What an optimal T2′ certificate looks like

Example 1: the radical cation of nitroxyl, in 6-31G*

HNO⁺, the radical cation of nitroxyl (SMILES N=O). Its nuclei are fixed at these points, in Å:
N 0.131 0.498 0
O −0.05 −0.603 0
H −0.521 1.341 0
We keep 11 electrons in 28 localized ROHF/6-31G* orbitals of the doublet, and freeze 4 core electrons. Filled in Hartree–Fock: 1 = σ(N–O), 2 = π(N–O), 3 = πz(N–O), 4 = σ(N–H), 5 = sp(O). Half filled: 6 = π*(N–O). Empty: 7 = πz*(N–O), 8 = σ*(N–O), 9 = σ*(N–H). Outer (empty, and beyond the valence shells): 10–18 = s, px, py, pz, dxy, dyz, dz², dxz, dx²−y² on N; 19–27 = s, px, py, pz, dxy, dyz, dz², dxz, dx²−y² on O; 28 = s on H.

H is the Hamiltonian in these orbitals, defined by its integrals rounded to doubles, and E₀ is its lowest doublet energy, in this finite basis and not the continuum. Energies are in millihartree, measured from the Hartree–Fock energy, rounded to −129.43119 hartree. Hartree–Fock means the solution that our iterations reach, which need not be the lowest. Bounds are proved, rounding errors included, and other numbers are only computed. The bounds are rounded outwards, and the windows between them come from the printed numbers. A solve can stop short of its optimum, usually by under 0.1 millihartree, so two solves of the same program can differ slightly.

A lower bound L comes from a semidefinite program that writes H − L as a sum of squares, plus terms that vanish at this electron number and spin. The P, Q and G conditions supply the squares O†O in which O is a sum of terms a_p a_q (P), of terms a†_p a†_q (Q), or of terms a†_p a_q and a constant (G). The T2′ condition supplies (C + u)†(C + u) + (C + v)(C + v)†, whose three-body parts cancel. Here C is a sum of cubic terms a†_p a_q a_r, and u and v are sums of single annihilators. We take the state with S_z = S, and use the terms of T2′ that change S_z by ½. The dual program minimizes the energy over one- and two-electron density matrices that give the vanishing terms a zero mean and no allowed square a negative one. No real state need have these relaxed density matrices. A square's mean is a quadratic form in its coefficients, so each condition says that this form's matrix has no negative eigenvalue. To write it, we normal-order the terms with respect to Hartree–Fock, and count distinct products of spin-orbital operators as orthonormal.

An upper bound comes from a trial state, for which we try two or more choices of orbitals and starting point, suggested by a rough solve with T2′, and keep the most promising. Apart from the bound, we compute the state's second-order perturbation correction, from a random sample of its terms if there are too many to sum. After the rough solve, each solve starts near the trial state's density matrices or from an earlier solution, so a relaxed value that hardly affects the lower bound can stay too close to the trial state's.

A selected-CI trial state of about 500,000 determinants in localized orbitals gives E₀ ≤ −343.5, and second-order perturbation theory would lower its energy by 4.2. P, Q and G give E₀ ≥ −434.8, so the window between the bounds is 91.3 wide. Adding T2′ gives E₀ ≥ −350.2, a window of 6.7.

Where the energy is. The pair energy of two occupied orbitals is the mean of the terms of H that move an electron from each into the empty orbitals.
pair (a selection) | in the trial state | relaxed, with P, Q and G | relaxed, with T2′ too
1,1: σ(N–O), σ(N–O) | −15.3 | −25.0 | −15.7
1,3: σ(N–O), πz(N–O) | −31.0 | −37.4 | −31.6
3,3: πz(N–O), πz(N–O) | −35.6 | −39.9 | −36.1
3,5: πz(N–O), sp(O) | −18.9 | −22.1 | −19.5
4,4: σ(N–H), σ(N–H) | −20.4 | −28.3 | −20.9
5,5: sp(O), sp(O) | −17.0 | −25.5 | −17.6

Where the slack is. The certificate isn't unique, since a conserved quantity such as N̂ times an annihilator can be moved between C and u and v. We move all of those out of C, which makes its coefficients traceless. A block's weight is the sum of its squared coefficients, its rank counts its orthogonal squares that weigh over 1 millihartree, and its slack is the mean of its squares in the trial state. The slacks add up to the window, apart from rounding. With T2′, the ranks can depend on how many squares our solver starts with, and need not be what the optimum requires. With P, Q and G alone:
block | rank | weight | slack
same-spin P | 433 | 55000 | 8.10
opposite-spin P | 490 | 69000 | 18.47
same-spin Q | 5 | 140 | 0.72
opposite-spin Q | 16 | 1700 | 5.43
spin-conserving G | 217 | 61000 | 46.91
spin-flip G | 166 | 17000 | 11.56
With T2′:
block | rank | weight | slack
same-spin P | 173 | 6000 | 0.01
opposite-spin P | 214 | 13000 | 0.08
same-spin Q | 0 | under 1 | 0.00
opposite-spin Q | 1 | 63 | 0.02
spin-conserving G | 24 | 4100 | 0.83
spin-flip G | 18 | 200 | 0.00
T2′ | 68 | 75000 | 5.61

Dressed annihilators. The Hartree–Fock state is annihilated by a_s if s is empty and by a†_s if s is filled. So call a_s the leading term of s, in u if s is empty and in v if it is filled. Let Z be the Gram matrix of the T2′ squares' coefficients, and let W be its block on the leading terms. Column s of Z W⁻¹ defines a square τ_s with the coefficient 1 on the leading term of s and 0 on the other leading terms. Here W is nearly singular, so in forming the τ_s we don't count the leading terms of 6↑ and 7↑. With no repulsion, W could be f − μ on the empty orbitals and μ − f on the filled ones, for the Fock matrix f and a Fermi level μ. The table compares them, for the valence orbitals and one outer orbital of each type. It then gives, in thousandths, the trial state's mean of the leading term's square alone (n_s or 1 − n_s, for one spin), its mean of τ_s, and the mean of τ_s at the relaxed density matrices of P, Q and G, where a negative value is a violation. We start the solver with each W_ss near |f_ss − μ|. We stop it once the bound has settled, so a W_ss that hardly affects the bound can still be well off its optimal value.
orbital (a selection) | f_ss | W_ss | leading term alone | τ_s | τ_s, relaxed
1↑ σ(N–O) | −1867 | 977 | 13.2 | 0.31 | −8.4
1↓ σ(N–O) | −1841 | 890 | 13.1 | 0.33 | −8.2
2↑ π(N–O) | −1183 | 352 | 14.0 | 0.42 | −10.4
2↓ π(N–O) | −995 | 179 | 37.7 | 1.05 | 1.6
3↑ πz(N–O) | −1050 | 312 | 50.4 | 0.65 | −18.2
3↓ πz(N–O) | −1032 | 216 | 46.1 | 1.00 | −11.5
4↑ σ(N–H) | −1389 | 572 | 14.2 | 0.32 | −8.7
4↓ σ(N–H) | −1322 | 461 | 18.0 | 0.47 | −10.0
5↑ sp(O) | −1366 | 518 | 12.4 | 0.39 | −6.9
5↓ sp(O) | −1303 | 396 | 14.1 | 0.51 | −6.1
6↑ π*(N–O) | −837 | 16 | 16.9 | – | –
6↓ π*(N–O) | −260 | 58 | 31.0 | 1.18 | −7.9
7↑ πz*(N–O) | −242 | 7 | 49.3 | – | –
7↓ πz*(N–O) | −215 | 97 | 42.2 | 0.95 | −7.6
8↑ σ*(N–O) | 494 | 643 | 14.6 | 0.28 | −6.3
8↓ σ*(N–O) | 533 | 735 | 12.8 | 0.22 | −5.1
9↑ σ*(N–H) | 98 | 388 | 12.9 | 0.27 | −4.0
9↓ σ*(N–H) | 148 | 467 | 9.5 | 0.17 | −1.5
10↑ outer s(N) | 810 | 1072 | 2.2 | 0.07 | −0.2
11↑ outer px(N) | 593 | 876 | 4.2 | 0.09 | −0.1
14↑ outer dxy(N) | 2106 | 2263 | 2.4 | 0.07 | −1.3
19↑ outer s(O) | 1535 | 1717 | 3.0 | 0.06 | −0.5
20↑ outer px(O) | 845 | 1072 | 5.9 | 0.09 | −0.5
23↑ outer dxy(O) | 2048 | 2193 | 2.3 | 0.06 | −1.2
28↑ outer s(H) | 604 | 826 | 0.7 | 0.04 | 0.0

Off the diagonal, for spin up:
orbitals (a selection) | f_st | W_st
1,5 (occupied) | −299 | 261
1,4 (occupied) | −184 | 154
4,6 (occupied) | −39 | 18
4,5 (occupied) | 30 | −28
15,24 (empty) | 539 | 500
14,23 (empty) | 467 | 432
19,27 (empty) | −440 | −401
14,28 (empty) | −358 | −317

Double excitations. If the state has the amplitude t on the excitation i↑ j↓ → a↑ b↓, then to first order τ_a needs the term −t a†_b↓ a_j↓ a_i↑ and τ_i the term t a†_j↓ a_b↓ a_a↑, in order to vanish on it. First-order perturbation theory with the diagonal of f gives t = −(ai|bj)/Δ, where Δ = f_aa + f_bb − f_ii − f_jj. The trial state's counterpart is ⟨a†_a↑ a†_b↓ a_j↓ a_i↑⟩.
i,j → a,b (a selection) | (ai|bj) | Δ | first-order t | trial state | coefficient in τ_a | in τ_i
1,1 → 8,8: σ(N–O), σ(N–O) → σ*(N–O), σ*(N–O) | 191 | 4735 | −0.040 | −0.045 | 0.047 | −0.045
1,2 → 8,6: σ(N–O), π(N–O) → σ*(N–O), π*(N–O) | 138 | 3096 | −0.045 | −0.043 | 0.048 | −0.045
1,3 → 7,8: σ(N–O), πz(N–O) → πz*(N–O), σ*(N–O) | 32 | 3190 | −0.010 | −0.018 | – | −0.014
2,2 → 7,7: π(N–O), π(N–O) → πz*(N–O), πz*(N–O) | 20 | 1721 | −0.012 | −0.019 | – | −0.023
2,2 → 9,6: π(N–O), π(N–O) → σ*(N–H), π*(N–O) | −43 | 2016 | 0.021 | 0.025 | −0.031 | 0.021
2,2 → 20,20: π(N–O), π(N–O) → outer px(O), outer px(O) | 69 | 3934 | −0.018 | −0.019 | 0.021 | −0.015
2,3 → 7,6: π(N–O), πz(N–O) → πz*(N–O), π*(N–O) | 18 | 1713 | −0.011 | −0.032 | – | −0.028
3,1 → 7,8: πz(N–O), σ(N–O) → πz*(N–O), σ*(N–O) | 146 | 3182 | −0.046 | −0.043 | – | −0.044
3,2 → 7,6: πz(N–O), π(N–O) → πz*(N–O), π*(N–O) | 150 | 1543 | −0.097 | −0.099 | – | −0.106
3,3 → 7,7: πz(N–O), πz(N–O) → πz*(N–O), πz*(N–O) | 189 | 1625 | −0.116 | −0.141 | – | −0.136
3,4 → 7,9: πz(N–O), σ(N–H) → πz*(N–O), σ*(N–H) | 46 | 2278 | −0.020 | −0.019 | – | −0.019
4,4 → 7,7: σ(N–H), σ(N–H) → πz*(N–O), πz*(N–O) | 59 | 2254 | −0.026 | −0.031 | – | −0.042
4,4 → 9,9: σ(N–H), σ(N–H) → σ*(N–H), σ*(N–H) | 130 | 2957 | −0.044 | −0.056 | 0.053 | −0.044
5,5 → 7,7: sp(O), sp(O) → πz*(N–O), πz*(N–O) | 63 | 2212 | −0.028 | −0.034 | – | −0.049
5,5 → 19,19: sp(O), sp(O) → outer s(O), outer s(O) | 93 | 5758 | −0.016 | −0.020 | 0.021 | −0.016
5,5 → 21,21: sp(O), sp(O) → outer py(O), outer py(O) | 63 | 4595 | −0.014 | −0.018 | 0.019 | −0.013
6,2 → 11,6: π*(N–O), π(N–O) → outer px(N), π*(N–O) | −49 | 2165 | 0.023 | 0.022 | −0.024 | –
6,2 → 20,6: π*(N–O), π(N–O) → outer px(O), π*(N–O) | −69 | 2417 | 0.029 | 0.027 | −0.030 | –
6,2 → 20,20: π*(N–O), π(N–O) → outer px(O), outer px(O) | −65 | 3588 | 0.018 | 0.019 | −0.019 | –
6,4 → 9,9: π*(N–O), σ(N–H) → σ*(N–H), σ*(N–H) | −50 | 2405 | 0.021 | 0.032 | −0.032 | –

Other terms. These are the largest coefficients of a†_p↓ a_q↓ a_r↑ in some of the τ_s for spin up. Before each we give the integral (sr|pq), to which its product with a†_s contributes.

τ_2, led by π(N–O):
p,q,r | (sr|pq) | coefficient
2,6,6: π(N–O), π*(N–O), π*(N–O) | 187 | −0.14
5,6,5: sp(O), π*(N–O), sp(O) | −59 | 0.09
5,5,6: sp(O), sp(O), π*(N–O) | −215 | 0.09
20,6,20: outer px(O), π*(N–O), outer px(O) | −65 | 0.08
11,11,6: outer px(N), outer px(N), π*(N–O) | 94 | −0.08
20,20,6: outer px(O), outer px(O), π*(N–O) | −146 | 0.07
10,10,6: outer s(N), outer s(N), π*(N–O) | 80 | −0.07
3,7,6: πz(N–O), πz*(N–O), π*(N–O) | 150 | −0.07

τ_3, led by πz(N–O):
p,q,r | (sr|pq) | coefficient
5,5,7: sp(O), sp(O), πz*(N–O) | −211 | 0.14
3,7,7: πz(N–O), πz*(N–O), πz*(N–O) | 189 | −0.14
25,25,7: outer dz²(O), outer dz²(O), πz*(N–O) | −155 | 0.13
26,26,7: outer dxz(O), outer dxz(O), πz*(N–O) | −147 | 0.12
16,16,7: outer dz²(N), outer dz²(N), πz*(N–O) | 139 | −0.12
13,13,7: outer pz(N), outer pz(N), πz*(N–O) | 104 | −0.12
22,22,7: outer pz(O), outer pz(O), πz*(N–O) | −139 | 0.12
4,4,7: σ(N–H), σ(N–H), πz*(N–O) | 151 | −0.12

τ_8, led by σ*(N–O):
p,q,r | (sr|pq) | coefficient
5,5,5: sp(O), sp(O), sp(O) | 66 | 0.07
4,4,4: σ(N–H), σ(N–H), σ(N–H) | −52 | −0.05
7,3,1: πz*(N–O), πz(N–O), σ(N–O) | 146 | 0.05
6,2,1: π*(N–O), π(N–O), σ(N–O) | 138 | 0.05
8,1,1: σ*(N–O), σ(N–O), σ(N–O) | 191 | 0.05
5,5,1: sp(O), sp(O), σ(N–O) | −151 | −0.05
1,2,6: σ(N–O), π(N–O), π*(N–O) | 43 | 0.04
8,8,8: σ*(N–O), σ*(N–O), σ*(N–O) | 801 | 0.04

τ_9, led by σ*(N–H):
p,q,r | (sr|pq) | coefficient
28,28,6: outer s(H), outer s(H), π*(N–O) | 74 | 0.11
4,4,6: σ(N–H), σ(N–H), π*(N–O) | 21 | 0.07
9,9,6: σ*(N–H), σ*(N–H), π*(N–O) | 49 | 0.07
9,9,9: σ*(N–H), σ*(N–H), σ*(N–H) | 650 | 0.07
14,9,9: outer dxy(N), σ*(N–H), σ*(N–H) | −55 | −0.06
4,4,9: σ(N–H), σ(N–H), σ*(N–H) | 641 | 0.06
9,4,28: σ*(N–H), σ(N–H), outer s(H) | −22 | 0.06
9,28,4: σ*(N–H), outer s(H), σ(N–H) | −22 | 0.06

How the squares rebuild H. The term a†_s↑ a†_p↓ a_q↓ a_r↑ has the coefficient (sr|pq) in H. The T2′ squares supply it through products of a cubic term with a single operator from u or v, which can carry any of the four indices, and through products of two cubic terms. Up to rounding, the parts in each row add up to the integral.
integral (a selection) | value | single s | single r | single p | single q | two cubic terms | P | Q and G
(1,2|1,2) | 79 | 27 | 7 | 24 | 5 | 6 | 0 | 10
(1,3|1,3) | 84 | 23 | 8 | 28 | 8 | 8 | 0 | 8
(1,8|1,8) | 191 | 42 | 35 | 38 | 37 | 13 | 1 | 25
(1,8|2,6) | 138 | 40 | 31 | 10 | 4 | 27 | 0 | 26
(1,8|7,22) | −69 | −21 | −16 | 2 | −19 | −6 | 0 | −9
(2,6|2,6) | 187 | 52 | 3 | 36 | 16 | 54 | 1 | 26
(2,6|3,7) | 150 | 27 | 2 | 25 | 12 | 59 | 0 | 25
(2,6|20,6) | −69 | −4 | −1 | −31 | 3 | −23 | 0 | −13
(3,7|3,7) | 189 | 46 | 3 | 36 | 19 | 58 | 2 | 25
(3,7|22,7) | −76 | −12 | 0 | −28 | 7 | −27 | 0 | −17
(9,28|9,28) | 106 | −3 | 4 | −2 | −3 | 9 | 102 | 0
(10,13|10,13) | 85 | 1 | 2 | 1 | 1 | 13 | 63 | 4

Example 2: the radical cation of alanine, in the valence orbitals of 6-31G

The definitions and methods carry over from above, with every symbol now referring to this example.

C₃H₇NO₂⁺, the radical cation of alanine (SMILES CC(N)C(=O)O, with its heavy atoms numbered from the left). Its nuclei are fixed at these points, in Å:
C1 −0.56 1.235 −1.115
C2 0.429 0.164 −0.708
N 0.436 −0.952 −1.5
C4 −0.055 −0.182 0.857
O5 −0.912 −0.971 1.024
O6 0.637 0.556 1.648
H7 −0.245 1.643 −2.078
H8 −1.565 0.835 −1.235
H9 −0.581 2.053 −0.399
H10 1.444 0.543 −0.533
H11 −0.411 −1.249 −1.967
H12 1.2 −1.613 −1.473
H13 0.412 0.478 2.598
We keep 35 electrons in 31 delocalized ROHF/6-31G valence orbitals of the doublet, freeze 12 core electrons and leave out everything beyond the span of the intrinsic atomic orbitals (built on a minimal ANO-RCC basis). They are named by their main parts. Filled in Hartree–Fock: 1 = σ(C4–O5) + σ(C4–O6) + sp(O5) + sp(O6) + σ(O6–H13), 2 = σ(C4–O5) − σ(C4–O6) + sp(O5) − sp(O6) − σ(O6–H13), 3 = σ(C2–N) + σ(N–H11) + σ(N–H12), 4 = σ(C1–C2) + σ(C1–H7) + σ(C1–H8) + σ(C1–H9) + σ(C2–C4) + σ(C2–H10) − σ(N–H11) − σ(N–H12), 5 = σ(C1–C2) + σ(C1–H7) + σ(C1–H8) + σ(C1–H9) − σ(C2–N) − σ(C2–C4) − σ(C2–H10) + σ(N–H11) − σ(C4–O6) + σ(O6–H13), 6 = σ(C2–N) − σ(N–H11) − σ(N–H12) − σ(C4–O6) + σ(O6–H13), 7 = σ(N–H11) − σ(N–H12), 8 = σ(C1–H7) + σ(C2–N) − σ(C2–C4) − σ(N–H11) + σ(C4–O6) + p(O5) − sp(O6), 9 = σ(C2–H10) − σ(C4–O5) + sp(O5) + sp(O6), 10 = σ(C1–C2) − σ(C1–H8) − σ(C2–N) + σ(C2–H10) + σ(N–H11) − sp(O5) + p(O5) − sp(O6), 11 = π(C4–O5) + p(O6), 12 = σ(C1–H7) − σ(C2–C4) + σ(C4–O5) − sp(O5) + sp(O6) − σ(O6–H13), 13 = σ(C1–C2) − σ(C1–H9), 14 = σ(C1–C2) − σ(C1–H7) + σ(C1–H9) + p(O5) + sp(O6) + p(O6), 15 = σ(C1–C2) − σ(C1–H8) − σ(C2–H10), 16 = π(C4–O5) − p(O6), 17 = σ(C1–H7) + σ(C2–C4) + p(O5). Half filled: 18 = p(N). Empty: 19 = π*(C4–O5), 20 = σ*(C2–N) − σ*(N–H11) − σ*(N–H12), 21 = σ*(C2–C4) + σ*(O6–H13), 22 = σ*(C1–C2) + σ*(C2–H10) − σ*(N–H11) + σ*(N–H12), 23 = σ*(C1–C2) + σ*(C2–C4) + σ*(C4–O6) − σ*(O6–H13), 24 = σ*(C1–C2) + σ*(C1–H8) − σ*(C1–H9) − σ*(C2–C4) − σ*(C2–H10) + σ*(N–H12), 25 = σ*(C1–H7) + σ*(C1–H8) − σ*(C1–H9) + σ*(C2–N) + σ*(N–H12) − σ*(O6–H13), 26 = σ*(C1–C2) + σ*(C1–H7) + σ*(C1–H8) + σ*(C1–H9) − σ*(N–H12), 27 = σ*(C4–O5) + σ*(C4–O6) + σ*(O6–H13), 28 = σ*(C1–C2) + σ*(C1–H7) − σ*(C1–H8) − σ*(C1–H9), 29 = σ*(C1–C2) − σ*(C1–H7) + σ*(C2–N) + σ*(C2–H10) + σ*(N–H11) − σ*(N–H12), 30 = σ*(C1–H8) − σ*(C1–H9) − σ*(C2–N) + σ*(C2–H10) − σ*(C4–O5), 31 = σ*(C4–O5) − σ*(C4–O6).

Energies are in millihartree, measured from the Hartree–Fock energy, rounded to −321.40366 hartree.

A selected-CI trial state of about 500,000 determinants in localized orbitals gives E₀ ≤ −356.7, and second-order perturbation theory would lower its energy by 7.2. P, Q and G give E₀ ≥ −500.5, so the window between the bounds is 143.8 wide. Adding T2′ gives E₀ ≥ −369.5, a window of 12.8.

Where the energy is.
pair (a selection) | in the trial state | relaxed, with P, Q and G | relaxed, with T2′ too
3,7 | −6.1 | −9.0 | −6.3
7,7 | −8.6 | −10.3 | −8.9
13,13 | −8.4 | −11.0 | −8.8
15,15 | −8.2 | −10.8 | −8.6
16,16 | −11.4 | −12.7 | −11.5
16,17 | −6.2 | −9.4 | −6.6

Where the slack is. With P, Q and G alone:
block | rank | weight | slack
same-spin P | 31 | 2400 | 3.62
opposite-spin P | 65 | 3200 | 7.56
same-spin Q | 95 | 5100 | 5.29
opposite-spin Q | 155 | 10000 | 15.70
spin-conserving G | 306 | 39000 | 94.55
spin-flip G | 189 | 8200 | 16.90
With T2′:
block | rank | weight | slack
same-spin P | 0 | under 1 | 0.00
opposite-spin P | 11 | 740 | 0.10
same-spin Q | 20 | 610 | 0.02
opposite-spin Q | 38 | 4500 | 0.30
spin-conserving G | 25 | 3000 | 1.79
spin-flip G | 14 | 150 | 0.01
T2′ | 63 | 35000 | 10.45

Dressed annihilators. Here W is nearly singular, so in forming the τ_s we don't count the leading term of 17↓.
orbital | f_ss | W_ss | leading term alone | τ_s | τ_s, relaxed
1↑ | −1704 | 1089 | 4.4 | 0.14 | −0.6
1↓ | −1701 | 964 | 4.5 | 0.16 | −1.3
2↑ | −1607 | 1013 | 4.6 | 0.14 | −1.2
2↓ | −1605 | 887 | 4.7 | 0.16 | −1.7
3↑ | −1574 | 944 | 6.1 | 0.19 | −1.4
3↓ | −1491 | 779 | 8.1 | 0.25 | −4.7
4↑ | −1261 | 706 | 7.8 | 0.27 | −4.9
4↓ | −1239 | 565 | 8.9 | 0.34 | −7.0
5↑ | −1117 | 588 | 9.1 | 0.31 | −5.1
5↓ | −1106 | 452 | 10.3 | 0.39 | −6.7
6↑ | −1066 | 531 | 11.3 | 0.41 | −5.6
6↓ | −1054 | 395 | 12.1 | 0.51 | −6.8
7↑ | −1032 | 477 | 11.1 | 0.29 | −4.2
7↓ | −1010 | 334 | 11.7 | 0.35 | −4.7
8↑ | −937 | 404 | 10.1 | 0.43 | −5.3
8↓ | −920 | 269 | 12.6 | 0.59 | −7.6
9↑ | −900 | 374 | 6.9 | 0.41 | −3.3
9↓ | −891 | 242 | 8.5 | 0.58 | −4.1
10↑ | −873 | 360 | 10.3 | 0.40 | −5.3
10↓ | −860 | 226 | 11.7 | 0.53 | −6.8
11↑ | −852 | 326 | 13.0 | 0.56 | −3.7
11↓ | −849 | 196 | 12.5 | 0.67 | −3.3
12↑ | −784 | 270 | 8.6 | 0.50 | −3.5
12↓ | −776 | 139 | 10.8 | 0.70 | −4.1
13↑ | −758 | 275 | 12.3 | 0.46 | −7.7
13↓ | −752 | 142 | 13.4 | 0.58 | −6.9
14↑ | −728 | 234 | 10.5 | 0.50 | −5.1
14↓ | −723 | 104 | 11.6 | 0.83 | −5.1
15↑ | −724 | 253 | 12.6 | 0.43 | −6.8
15↓ | −721 | 119 | 12.8 | 0.53 | −5.0
16↑ | −674 | 173 | 21.5 | 0.97 | −4.8
16↓ | −671 | 47 | 21.8 | 1.59 | 0.8
17↑ | −656 | 147 | 11.4 | 0.96 | −5.9
17↓ | −622 | 22 | 46.3 | – | –
18↑ | −782 | 155 | 12.0 | 0.87 | −7.9
18↓ | −183 | 33 | 49.4 | 14.21 | −6.7
19↑ | 37 | 108 | 35.9 | 1.46 | −2.6
19↓ | 41 | 238 | 33.7 | 1.15 | −23.9
20↑ | 182 | 267 | 12.0 | 0.49 | −9.8
20↓ | 215 | 426 | 10.9 | 0.36 | −6.8
21↑ | 199 | 259 | 20.1 | 1.11 | −15.7
21↓ | 222 | 403 | 16.4 | 0.79 | −11.6
22↑ | 277 | 340 | 11.7 | 0.43 | −3.7
22↓ | 287 | 478 | 11.2 | 0.37 | −4.2
23↑ | 304 | 357 | 13.9 | 0.58 | −8.6
23↓ | 313 | 488 | 13.4 | 0.50 | −7.8
24↑ | 378 | 438 | 11.6 | 0.45 | −7.4
24↓ | 383 | 570 | 11.4 | 0.38 | −6.7
25↑ | 397 | 449 | 12.2 | 0.43 | −7.0
25↓ | 408 | 590 | 11.7 | 0.38 | −6.2
26↑ | 443 | 519 | 10.2 | 0.25 | −6.6
26↓ | 446 | 650 | 10.1 | 0.24 | −6.0
27↑ | 460 | 474 | 14.3 | 0.53 | −9.3
27↓ | 463 | 605 | 13.9 | 0.47 | −9.2
28↑ | 475 | 537 | 10.9 | 0.33 | −5.0
28↓ | 478 | 668 | 10.8 | 0.30 | −4.2
29↑ | 499 | 542 | 10.9 | 0.34 | −5.9
29↓ | 507 | 679 | 10.6 | 0.31 | −4.7
30↑ | 529 | 572 | 10.5 | 0.34 | −5.4
30↓ | 535 | 705 | 10.3 | 0.30 | −4.3
31↑ | 778 | 765 | 9.4 | 0.35 | −6.3
31↓ | 783 | 892 | 8.8 | 0.30 | −5.4

Off the diagonal, for spin up:
orbitals (a selection) | f_st | W_st
17,18 (occupied) | 90 | −46
10,18 (occupied) | −35 | 13
12,18 (occupied) | −34 | 18
13,18 (occupied) | −31 | 13

Double excitations.
i,j → a,b (a selection) | (ai|bj) | Δ | first-order t | trial state | coefficient in τ_a | in τ_i
3,3 → 20,20 | 54 | 3462 | −0.016 | −0.020 | 0.013 | −0.016
6,6 → 27,27 | 46 | 3043 | −0.015 | −0.018 | 0.017 | −0.020
7,7 → 20,20 | 50 | 2439 | −0.021 | −0.029 | 0.031 | −0.027
7,7 → 22,22 | 65 | 2606 | −0.025 | −0.032 | 0.031 | −0.030
8,8 → 27,27 | 46 | 2780 | −0.017 | −0.019 | 0.018 | −0.023
11,11 → 19,19 | 84 | 1779 | −0.047 | −0.052 | 0.041 | −0.063
11,16 → 19,19 | 40 | 1601 | −0.025 | −0.034 | 0.031 | −0.039
13,13 → 26,26 | 40 | 2399 | −0.017 | −0.022 | 0.020 | −0.019
14,14 → 28,28 | 34 | 2404 | −0.014 | −0.018 | 0.017 | −0.015
15,15 → 28,28 | 40 | 2398 | −0.017 | −0.021 | 0.019 | −0.018
15,15 → 30,30 | 44 | 2509 | −0.018 | −0.022 | 0.020 | −0.018
16,11 → 19,19 | 40 | 1601 | −0.025 | −0.034 | 0.025 | −0.041
16,16 → 19,19 | 110 | 1423 | −0.077 | −0.094 | 0.088 | −0.121
17,16 → 27,19 | 33 | 1828 | −0.018 | −0.019 | 0.020 | −0.022
17,17 → 21,21 | 32 | 1699 | −0.019 | −0.024 | 0.032 | −0.034
18,3 → 20,18 | −45 | 2272 | 0.020 | 0.030 | −0.035 | 0.040
18,17 → 21,18 | −19 | 1420 | 0.013 | 0.047 | −0.039 | 0.034
18,17 → 23,18 | −11 | 1525 | 0.007 | 0.022 | −0.018 | 0.017

Other terms.

τ_16:
p,q,r | (sr|pq) | coefficient
1,2,19 | −112 | 0.14
2,1,19 | −112 | 0.14
16,19,19 | 110 | −0.12
17,17,19 | −75 | 0.12
11,16,19 | −100 | 0.11
16,11,19 | −100 | 0.11
11,19,16 | −48 | 0.09
9,12,19 | 78 | −0.09

τ_17:
p,q,r | (sr|pq) | coefficient
1,1,21 | −42 | 0.12
2,2,21 | −44 | 0.11
27,27,21 | −38 | 0.11
16,16,21 | −37 | 0.10
19,19,21 | −35 | 0.10
11,11,21 | −28 | 0.09
31,31,21 | −35 | 0.09
21,18,21 | 15 | −0.09

τ_23:
p,q,r | (sr|pq) | coefficient
21,23,21 | 105 | 0.06
23,23,23 | 366 | 0.04
23,21,21 | 105 | 0.04
16,16,17 | −38 | −0.04
2,2,17 | −40 | −0.04
31,31,17 | −43 | −0.04
6,23,6 | 34 | 0.04
27,23,27 | 36 | 0.04

How the squares rebuild H.
integral (a selection) | value | single s | single r | single p | single q | two cubic terms | P | Q and G
(1,2|1,2) | 219 | 21 | 14 | 15 | 11 | 74 | 0 | 83
(1,2|11,16) | 158 | 18 | 12 | 26 | 3 | 54 | 0 | 44
(1,2|16,19) | −112 | −20 | −4 | −6 | −36 | −32 | 0 | −14
(1,2|21,23) | 73 | 10 | 7 | 6 | 10 | 37 | 0 | 3
(3,18|3,18) | 83 | 12 | 0 | 5 | 1 | −2 | 0 | 67
(11,16|27,31) | 79 | 20 | 4 | 4 | 19 | 26 | 0 | 4
(11,19|11,19) | 84 | 22 | 5 | 14 | 11 | 9 | 0 | 22
(16,19|16,19) | 110 | 23 | 9 | 8 | 23 | 29 | 0 | 19
(21,23|21,23) | 105 | 10 | 12 | 9 | 14 | 37 | 17 | 5
(22,29|22,29) | 82 | 5 | 3 | 5 | 6 | 33 | 26 | 5